The minimal polynomial of six Pauli strings on two qubits

Each site has a spin ½ with Pauli matrices X, Y, Z, and a string is a product of these. Without writing a matrix, find the lowest eigenvalue E₀ of
  (a) H = −2Y₂ + X₁X₂ + 2Z₁X₂ + Y₁X₂ − X₁Z₂ + Z₁Z₂
  (b) H = Y₂ + X₁X₂ + 3Z₁X₂ − 2Y₁X₂ − X₁Z₂ + 3Z₁Z₂
  (c) H = −4Y₂ − 3X₁X₂ + 3Z₁X₂ + 3Y₁X₂ − 2X₁Z₂ + 3Z₁Z₂

Bounds are rounded outwards (lower ones down, upper ones up). Percentages come from the rounded numbers as printed, and are rounded up.

(a) In H², only commuting pairs leave cross terms:
  2(X₁X₂)(Z₁Z₂) = −2Y₁Y₂
  2(2Z₁X₂)(−X₁Z₂) = −4Y₁Y₂
  2(Y₁X₂)(−X₁Z₂) = 2Z₁Y₂
  2(Y₁X₂)(Z₁Z₂) = 2X₁Y₂
Multiplying on,
  H² = 12 − 6Y₁Y₂ + 2Z₁Y₂ + 2X₁Y₂
  H³ = −24Y₂ + 18X₁X₂ + 30Z₁X₂ + 16Y₁X₂ − 26X₁Z₂ + 20Z₁Z₂ + 12Y₁ − 4Z₁ − 2Y₁Z₂ − 4X₁
  H⁴ = 188 − 144Y₁Y₂ + 48Z₁Y₂ + 48X₁Y₂

Try H⁴ = a + bH + cH² + dH³. Four of the coefficients require
  Y₁Y₂: −6c = −144
  Y₁: 12d = 0
  constant: a + 12c = 188
  Y₂: −2b − 24d = 0
The only solution is a = −100, b = 0, c = 24, d = 0, and it fits every string. No lower degree works, so the eigenvalues are exactly the roots of x⁴ − 24x² + 100 = (x² − 2x − 10)(x² + 2x − 10). The factor x² + 2x − 10 first vanishes at −1 − √11 ≈ −4.32 and x² − 2x − 10 first vanishes at 1 − √11 ≈ −2.32. The lowest root is −1 − √11 ≈ −4.3166.

Dividing out that root leaves q(x) = x³ + (−1 − √11)x² + (−12 + 2√11)x − 10 + 10√11, with q(E₀) = −88 − 8√11, and the projector on the lowest level is
  q(H)/q(E₀) = (1/4)[1 + (−1/5 + √11/5)Y₂ + (−1/5 − 4√11/55)X₁X₂ + (−1/10 − 19√11/110)Z₁X₂ + (−1/10 − 9√11/110)Y₁X₂ + (3/5 + 2√11/55)X₁Z₂ + (−3/10 − 7√11/110)Z₁Z₂ − (3√11/11)Y₁Y₂ + (√11/11)Z₁Y₂ + (√11/11)X₁Y₂ + (−3/5 + 3√11/55)Y₁ + (1/5 − √11/55)Z₁ + (1/10 − √11/110)Y₁Z₂ + (1/5 − √11/55)X₁].
Its trace is 4·(1/4) = 1, the number of ground states, and each coefficient in the bracket is that string's mean over them. As a check, ⟨H⟩ = −2·(−1/5 + √11/5) − 1/5 − 4√11/55 + 2·(−1/10 − 19√11/110) − 1/10 − 9√11/110 − 3/5 − 2√11/55 − 3/10 − 7√11/110 = −1 − √11.

(b) The cross terms are
  2(X₁X₂)(3Z₁Z₂) = −6Y₁Y₂
  2(3Z₁X₂)(−X₁Z₂) = −6Y₁Y₂
  2(−2Y₁X₂)(−X₁Z₂) = −4Z₁Y₂
  2(−2Y₁X₂)(3Z₁Z₂) = −12X₁Y₂
Multiplying on,
  H² = 25 − 12Y₁Y₂ − 4Z₁Y₂ − 12X₁Y₂
  H³ = 25Y₂ + 61X₁X₂ + 87Z₁X₂ − 90Y₁X₂ − 69X₁Z₂ + 111Z₁Z₂ − 12Y₁ − 4Z₁ + 32Y₁Z₂ − 12X₁
  H⁴ = 929 − 600Y₁Y₂ − 200Z₁Y₂ − 600X₁Y₂

Try H⁴ = a + bH + cH² + dH³. Four of the coefficients require
  Y₁Y₂: −12c = −600
  Y₁: −12d = 0
  constant: a + 25c = 929
  Y₂: b + 25d = 0
The only solution is a = −321, b = 0, c = 50, d = 0, which fits every string and gives x⁴ − 50x² + 321. The largest x² is 25 + 4√19 ≈ 42.4356, so E₀ = −√(25 + 4√19).

For comparison, take the state (unnormalized, with Z = 1 on ↑):
  (1 − i)|↑↑⟩ − 4|↑↓⟩ + (3 − 3i)|↓↑⟩ + (1 − i)|↓↓⟩ on sites 1 and 2, with ⟨Y₂⟩ = −4/19, ⟨X₁X₂⟩ = ⟨Z₁X₂⟩ = −10/19, ⟨X₁Z₂⟩ = 10/19, ⟨Y₁X₂⟩ = 12/19, ⟨Z₁Z₂⟩ = −15/19
This gives ⟨H⟩ = −4/19 − 10/19 + 3·(−10/19) − 2·(12/19) − 10/19 + 3·(−15/19) = −123/19 ≤ −6.4736. So −6.5143 ≤ E₀ ≤ −6.5142, and that state misses at most 0.63% of E₀.

(c) The cross terms are
  2(−3X₁X₂)(3Z₁Z₂) = 18Y₁Y₂
  2(3Z₁X₂)(−2X₁Z₂) = −12Y₁Y₂
  2(3Y₁X₂)(−2X₁Z₂) = 12Z₁Y₂
  2(3Y₁X₂)(3Z₁Z₂) = 18X₁Y₂
Multiplying on,
  H² = 56 + 6Y₁Y₂ + 12Z₁Y₂ + 18X₁Y₂
  H³ = −224Y₂ − 186X₁X₂ + 156Z₁X₂ + 246Y₁X₂ − 130X₁Z₂ + 240Z₁Z₂ − 24Y₁ − 48Z₁ − 90Y₁Z₂ − 72X₁
  H⁴ = 3640 + 672Y₁Y₂ + 1344Z₁Y₂ + 2016X₁Y₂

Try H⁴ = a + bH + cH² + dH³. Four of the coefficients require
  Y₁Y₂: 6c = 672
  Y₁: −24d = 0
  constant: a + 56c = 3640
  Y₂: −4b − 224d = 0
The only solution is a = −2632, b = 0, c = 112, d = 0, which fits every string and gives x⁴ − 112x² + 2632. The largest x² is 56 + 6√14 ≈ 78.4499, so E₀ = −√(56 + 6√14).

For comparison, take the state:
  (1 + 3i)|↑↑⟩ − 6|↑↓⟩ + (−2 + 5i)|↓↑⟩ + i|↓↓⟩ on sites 1 and 2, with ⟨Y₂⟩ = 8/19, ⟨X₁X₂⟩ = 15/38, ⟨X₁Z₂⟩ = 13/38, ⟨Y₁X₂⟩ = −29/38, ⟨Z₁X₂⟩ = −11/38, ⟨Z₁Z₂⟩ = −27/38
This gives ⟨H⟩ = −4·(8/19) − 3·(15/38) + 3·(−11/38) + 3·(−29/38) − 2·(13/38) + 3·(−27/38) = −168/19 ≤ −8.8421. So −8.8572 ≤ E₀ ≤ −8.8571, and that state misses at most 0.18% of E₀.